Six protons and seven neutrons in the 0f7/2 shell with J = 0 and J = 2 pairing: bounds on the lowest I = 5/2, T = 1/2 level

Six protons and seven neutrons occupy one j = 7/2 orbit, a finite basis of 16 states, as in the simplest model of ⁵³Fe on a ⁴⁰Ca core. In MeV,
H = −n₀ − n₂,
where n_J counts the pairs of angular momentum J = 0, …, 7 (isospin 1 for even J, 0 for odd). Bound E, the lowest of the two levels with total spin I = 5/2 and isospin T = 1/2.

After allowing for any numerical error, bounds are rounded outwards (lower ones down, upper ones up). Gaps and percentages come from the printed numbers.

⟨H⟩ depends only on the mean n_J ≥ 0, so minimizing it under any conditions that every state obeys bounds E from below. There are 13·12/2 = 78 pairs, so E ≥ 78·(−1) = −78. Written as a sum over pairs, T² fixes Y = n₀ + n₂ + n₄ + n₆ at T(T + 1)/2 + 3·13·11/8 = 54. Likewise I² fixes X = 2 n₁ + 6 n₂ + 12 n₃ + 20 n₄ + 30 n₅ + 42 n₆ + 56 n₇ at I(I + 1) + 13·11·j(j + 1) = 35/4 + 9009/4 = 2261. These sum rules give −37.53, at n₂ ≈ 37.53, n₆ = 593/36 and n₇ = 24.

The square of the rank-k multipole operator (k = 2, …, 7) can't be negative. Recoupled into pairs, it is G_k = 13 + 2 Σ R_k(J) n_J ≥ 0, with R_k(J) = −8(−1)^J{7/2 7/2 J; 7/2 7/2 k} (a 6j symbol). The isovector one (k ≥ 1) is G′_k = 39 + 2 (Σ_(J even) − 3 Σ_(J odd)) R_k(J) n_J ≥ 0. The three holes form pairs too. In a channel of w = 2J + 1 (singlet) or 3(2J + 1) (triplet) states, reordering the operators counts h_J = n_J + w(1 − 2·13/16) ≥ 0 of them, so n₀ ≥ 15/8, n₁ ≥ 15/8, n₂ ≥ 75/8, n₃ ≥ 35/8, n₄ ≥ 135/8, n₅ ≥ 55/8, n₆ ≥ 195/8 and n₇ ≥ 75/8. The SO(5) quasi-spin Casimir gives n₀ = [(13 − v)(9 − v)/4 + t(t + 1) − 3/4]/8 at seniority v and reduced isospin t. State counting allows (v, t) = (3, 1/2), so n₀ = 15/8.

Of these 22 inequalities the minimum violates 13. Each step imposes the violated one that raises the bound most. Only the closest runners-up are named, and bounds come from the unrounded minima.
1. G′₁ = 39 − (126 n₀ − 354 n₁ + 102 n₂ − 234 n₃ + 46 n₄ − 18 n₅ − 42 n₆ + 294 n₇)/63 is −123 there. Imposing G′₁ ≥ 0 gives E ≥ −24.10, at n₁ ≈ 8.95, n₂ ≈ 24.10, n₆ ≈ 29.90 and n₇ ≈ 15.05. In its place, G₇ (which was −22) would give −26.29, n₄ ≥ 135/8 would give −27.22 and n₆ ≥ 195/8 would give −29.63.
2. Imposing n₄ ≥ 135/8 gives E ≥ −13.79, at n₁ ≈ 8.95, n₂ ≈ 13.79, n₄ = 135/8, n₆ ≈ 23.34 and n₇ ≈ 15.05. In its place, G₃ (which was −25) would give −21.48, G₄ (which was −14) would give −23.75 and n₀ ≥ 15/8 would give −23.79.
3. Imposing n₆ ≥ 195/8 gives E ≥ −12.75, at n₀ = 199/32, n₁ ≈ 8.95, n₂ = 209/32, n₄ = 135/8, n₆ = 195/8 and n₇ ≈ 15.05. In its place, n₀ ≥ 15/8 would give −13.48.
4. Imposing n₂ ≥ 75/8 gains nothing, but moves the minimum to n₀ = 27/8, n₁ ≈ 9.27, n₂ = 75/8, n₄ = 135/8, n₆ = 195/8 and n₇ ≈ 14.73.
5. Imposing n₃ ≥ 35/8 gains nothing, but moves the minimum to n₀ = 27/8, n₁ = 154/27, n₂ = 75/8, n₃ = 35/8, n₄ = 135/8, n₆ = 195/8 and n₇ ≈ 13.92.
6. Imposing n₅ ≥ 55/8 gains nothing, but moves the minimum to n₀ = 27/8, n₁ ≈ 2.394, n₂ = 75/8, n₃ = 35/8, n₄ = 135/8, n₅ = 55/8, n₆ = 195/8 and n₇ ≈ 10.356.
7. G₃ = 13 − (462 n₀ + 286 n₁ + 22 n₂ − 186 n₃ − 202 n₄ + 6 n₅ + 238 n₆ − 98 n₇)/231 is −0.226 there. Imposing G₃ ≥ 0 gains nothing, but moves the minimum to n₀ ≈ 3.24, n₁ ≈ 2.41, n₂ ≈ 9.51, n₃ = 35/8, n₄ = 135/8, n₅ = 55/8, n₆ = 195/8 and n₇ ≈ 10.34.
8. Imposing n₀ ≤ 15/8 gains nothing, but moves the minimum to n₀ = 15/8, n₁ ≈ 2.56, n₂ = 87/8, n₃ = 35/8, n₄ = 135/8, n₅ = 55/8, n₆ = 195/8 and n₇ ≈ 10.19.
Now all 22 hold, and G′₁, n₂ ≥ 75/8 and G₃ are no longer tight. The linear program's multipliers give a certificate, in which no term after the first is negative in this sector. Using Σ n_J = 78,
H = −12.75 + h₄ + h₆ − (Y − 54) ≥ −12.75.
Leaving out one group at a time, the linear program falls to −15.35 without the hole pairs, and can spare seniority, the G′_k, the even-rank G_k or the odd-rank G_k.

Trial states in this sector bound E from above. One of greatest G₂, with n_J ≈ 1.88, 2.79, 9.76, 4.92, 17.00, 6.92, 25.37, 9.38, gives E ≤ −11.63. The best I = 5/2, T = 1/2 vector in 19 determinants (50 ms), with n_J ≈ 1.88, 2.15, 9.96, 5.50, 17.02, 6.98, 25.15, 9.38, gives E ≤ −11.83. The best vector's excess of 0.92 MeV over −12.75 comes from the certificate's terms (multiplier times value in the unrounded state), led by 1·0.774 for h₆ (84%) and 1·0.143 for h₄ (16%).

For O of the form a†a†a† (T1) or a†a†a (T2), the three-body terms of O†O + OO† ≥ 0 cancel, which leaves 37 matrix conditions on the n_J, of size ≤ 8. Step 8 satisfies them all, so they gain nothing.
conditions | E ≥ | gap | time
sum rules | −37.53 | 2570% | <1 ms
linear program | −12.75 | 92% | 3 ms
+ T1 | −12.75 | 92% | 20 ms
+ T2 | −12.75 | 92% | 40 ms
Gaps to the upper bound are shares of the 1 MeV spread of the pair energies. So −12.75 ≤ E ≤ −11.83 MeV.

Nearby spins have these numbers of levels, two lower bounds and upper bound.
I | levels | linear program | + T1, T2 | E ≤
1/2 | 1 | −12.75 | −12.75 | −11.24
3/2 | 1 | −12.75 | −12.75 | −12.42
5/2 | 2 | −12.75 | −12.75 | −11.83
7/2 | 3 | −12.75 | −12.75 | −12.74
9/2 | 2 | −12.75 | −12.75 | −12.59
11/2 | 2 | −12.75 | −12.75 | −12.33
13/2 | 2 | −12.65 | −12.50 | −11.24
15/2 | 1 | −12.25 | −12.19 | −11.24
The lowest T = 1/2 level lies at or below −12.74. Run on all 10 possible spins, listed or not, the linear program leaves I ≤ 11/2 for it, the least bound among the rest being −12.65 at I = 13/2. Adding T1 and T2 excludes no more.